Completing the square for a cubic potential on the line

(a) A particle on the line has H = −d²/dx² + V with V = |x|³/4 + x² − |x|/4 (ħ²/2m = 1). E₀ is its lowest energy. Bound E₀ from below by factorizing H, and from above by a trial state.
(b) As in (a), with V = |x|³/4 + x² − |x|/2.
(c) As in (a), with V = |x|³/4 + x² − |x|.

Bounds are rounded outwards (lower ones down, upper ones up). Gaps, and the percentages by which bounds miss, come from the rounded numbers as printed.

(a) The ground state has no node, so work among even states. By symmetry all formulas are written for x > 0.

For real W(x), integrating ‖ψ′ + Wψ‖² by parts gives H = A†A + U, with A = d/dx + W and U = V + W′ − W² (W(0) = 0 leaves no boundary term). As A†A ≥ 0, E₀ ≥ inf U, and a number lies under U if the difference can be written with no negative term.

With W = ax, U = x³/4 + (1 − a²)x² − x/4 + a, and inf U is largest near a = 1.04. For W = x,
  W′ = 1 and W² = x²
  U = x³/4 − x/4 + 1
  U − 65/72 = x³/4 − x/4 + 7/72 = (x − 3/5)²(x/4 + 12/55) + (9/110)(x − 43/90)² ≥ 0
so E₀ ≥ 65/72 > 0.9027.

Upper bound. The mean energy of any trial state is at least E₀. The state ψ = e^(−a²x²/2) has ⟨xⁿ⁺²⟩/⟨xⁿ⟩ = (n + 1)/(2a²) and ⟨x⟩ = 1/(√π·a), and kinetic energy a²/2. So ⟨H⟩ = a²/2 + 1/(4√π·a³) + 1/(2a²) − 1/(4√π·a), which has a minimum near a = 1.06, and a = 17/16 gives E₀ ≤ 289/512 + 1024/(4913√π) + 128/289 − 4/(17√π) < 0.9923.

So 0.9027 ≤ E₀ ≤ 0.9923, a gap of 8.9% of the zero-point energy (1.01). Numerically (uncertified) E₀ ≈ 0.99102. On the same scale the lower bound misses it by 8.7%, and the upper by 0.13%. In the numerical state, ⟨A†A⟩ makes up 8% of E₀ − 65/72 and ⟨U − 65/72⟩ the other 92%.

(b) With W = ax, U = x³/4 + (1 − a²)x² − x/2 + a, and inf U is largest near a = 0.961. For W = x,
  W′ = 1 and W² = x²
  U = x³/4 − x/2 + 1
  U − 29/40 = x³/4 − x/2 + 11/40 = (x − 4/5)²(x/4 + 11/30) + (1/30)(x − 11/10)² ≥ 0
so E₀ ≥ 29/40 = 0.725.

Upper bound. The state ψ = e^(−a²x²/2) has ⟨xⁿ⁺²⟩/⟨xⁿ⟩ = (n + 1)/(2a²) and ⟨x⟩ = 1/(√π·a), and kinetic energy a²/2. So ⟨H⟩ = a²/2 + 1/(4√π·a³) + 1/(2a²) − 1/(2√π·a), which has a minimum near a = 1.03, and a = 21/20 gives E₀ ≤ 441/800 + 2000/(9261√π) + 200/441 − 10/(21√π) < 0.858.

So 0.725 ≤ E₀ ≤ 0.858, a gap of 15% of the zero-point energy (0.914). Numerically (uncertified) E₀ ≈ 0.8547. On the same scale the lower bound misses it by 14%, and the upper by 0.36%. In the numerical state, ⟨A†A⟩ makes up 3% of E₀ − 29/40 and ⟨U − 29/40⟩ the other 97%.

(c) With W = ax, U = x³/4 + (1 − a²)x² − x + a, and inf U is largest near a = 0.811. For W = 3x/4,
  W′ = 3/4 and W² = 9x²/16
  U = x³/4 + 7x²/16 − x + 3/4
  U − 1/3 = x³/4 + 7x²/16 − x + 5/12 = (x − 2/3)²(x/4 + 65/96) + (3/32)(x − 10/9)² ≥ 0
so E₀ ≥ 1/3 > 0.333.

Upper bound. The state ψ = e^(−a²x²/2) has ⟨xⁿ⁺²⟩/⟨xⁿ⟩ = (n + 1)/(2a²) and ⟨x⟩ = 1/(√π·a), and kinetic energy a²/2. So ⟨H⟩ = a²/2 + 1/(4√π·a³) + 1/(2a²) − 1/(√π·a), which has a minimum near a = 0.971, and a = 1 gives E₀ ≤ 1/2 + 1/(4√π) + 1/2 − 1/√π = 1 − 3/(4√π) < 0.577.

So 0.333 ≤ E₀ ≤ 0.577, a gap of 31% of the zero-point energy (0.794). Numerically (uncertified) E₀ ≈ 0.5685. On the same scale the lower bound misses it by 30%, and the upper by 1.1%. In the numerical state, ⟨A†A⟩ makes up 10% of E₀ − 1/3 and ⟨U − 1/3⟩ the other 90%.